A ground-state bootstrap for a spin-½ chain with XXX, ZZ and Z terms

Each site n ∈ ℤ has a spin ½, with Pauli matrices Xₙ, Yₙ, Zₙ, and

H = Σₙ [XₙXₙ₊₁Xₙ₊₂ + 0.5 ZₙZₙ₊₁ + Zₙ].

Without a trial state, bound ⟨XₙXₙ₊₁Xₙ₊₂⟩ and the energy per site, e, in every translation-invariant ground state.

Bounds are rounded outwards (lower ones down, upper ones up). Widths and percentages come from the printed bounds.

A ground state is stationary and no local operator A can lower its energy, so ⟨[H, A]⟩ = 0 and ⟨A†[H, A]⟩ ≥ 0. Here

[H, Xₙ] = 2i(Yₙ + 0.5Zₙ₋₁Yₙ + 0.5YₙZₙ₊₁),
[H, Yₙ] = 2i(−Xₙ − 0.5Zₙ₋₁Xₙ − 0.5XₙZₙ₊₁ + Xₙ₋₂Xₙ₋₁Zₙ + Xₙ₋₁ZₙXₙ₊₁ + ZₙXₙ₊₁Xₙ₊₂),
[H, Zₙ] = 2i(−Xₙ₋₂Xₙ₋₁Yₙ − Xₙ₋₁YₙXₙ₊₁ − YₙXₙ₊₁Xₙ₊₂).

A semidefinite program over locally translation-invariant density matrices on four spins gives only ⟨XₙXₙ₊₁Xₙ₊₂⟩ ≥ −1. Each line adds one equation, or the real part of one inequality, rescaled and with its strings translated to the origin. It was picked for its gain and brevity, from up to 12 violated ones tried at that step. Its value at the previous optimum and the program's new bound follow. Any last steps that gained almost nothing are left out.
- A = X₁Y₂X₃: ⟨2Z₁ − 2X₁X₂X₃ + 2X₁Y₂Y₃ + 2Y₁Y₂X₃ + 2X₁Z₂X₄ + 2X₁Z₃X₄ + X₁Y₂Y₃Z₄ + Z₁Y₂Y₃X₄⟩ = 0 (was 2.00), and now ⟨XₙXₙ₊₁Xₙ₊₂⟩ ≥ −0.957.

Starting afresh from ⟨XₙXₙ₊₁Xₙ₊₂⟩ ≤ 1:
- A = Z₁: ⟨X₁X₂X₃⟩ ≤ 0 (was 1.00), and now ⟨XₙXₙ₊₁Xₙ₊₂⟩ ≤ 0.001.

Starting afresh from e ≤ 1.667:
- A = 2X₁X₂ − 2iX₁Y₂ − Y₁Y₂: ⟨32Z₁ + 21Z₁Z₂ + 4Z₁Z₃ + 14X₁X₂X₃ + 6Z₁Z₂Z₃ + 4Z₁X₂X₃X₄⟩ ≤ −12 (was 60.39), and now e ≤ −0.099.
- A = Z₂ − Z₁Z₂: ⟨5X₁X₂X₃ − 2Z₁X₂X₃X₄⟩ ≤ 0 (was 2.92), and now e ≤ −0.215.
- A = X₁ − iY₁: ⟨4Z₁ + 2Z₁Z₂ + 3X₁X₂X₃⟩ ≤ −2 (was −0.63), and now e ≤ −0.499.

The state may be averaged over complex conjugation and over the Pauli strings that commute with H, which settles many equations. With the remaining ones that fit the window (for single strings A within it), and the inequalities of all A on k adjacent spins, the bounds are as follows. Widths are those of e, relative to the estimate |e| ≈ 1.16015 from the trial state below.

spins | k | equations | ⟨XₙXₙ₊₁Xₙ₊₂⟩ | e | width / |e| | time
3 | 1 | 0 | −1 to 0.001 | −1.501 to −0.499 | 86% | 0.06 s
4 | 2 | 1 | −0.951 to 0.001 | −1.193 to −0.499 | 60% | 0.08 s
5 | 3 | 4 | −0.899 to −0.141 | −1.186 to −0.630 | 48% | 0.2 s
6 | 4 | 28 | −0.888 to −0.373 | −1.186 to −0.804 | 33% | 5 s

A matrix-product state of bond dimension 32 has ⟨XₙXₙ₊₁Xₙ₊₂⟩ = −0.8849 and proves e ≤ −1.16015. On six spins:

conditions | ⟨XₙXₙ₊₁Xₙ₊₂⟩
equations only | −0.891 to 0.775
equations, k = 1 | −0.891 to 0.001
equations, k = 2 | −0.891 to 0.001
equations, k = 3 | −0.889 to −0.168
equations, k = 4 | −0.888 to −0.373
e ≤ −1.16015 only | −0.951 to −0.758
equations, k = 4, e ≤ −1.16015 | −0.888 to −0.832

The interval from commutators, of width 0.515, is 2.7 times wider than the one from the trial energy, of width 0.193. On six spins positivity alone gives e ≥ −1.186, and commutators add nothing to these digits. Without a trial state, the best bounds are −0.888 ≤ ⟨XₙXₙ₊₁Xₙ₊₂⟩ ≤ −0.373 and −1.186 ≤ e ≤ −0.804. They come from the first table's row for six spins. The programs' certificates are not printed.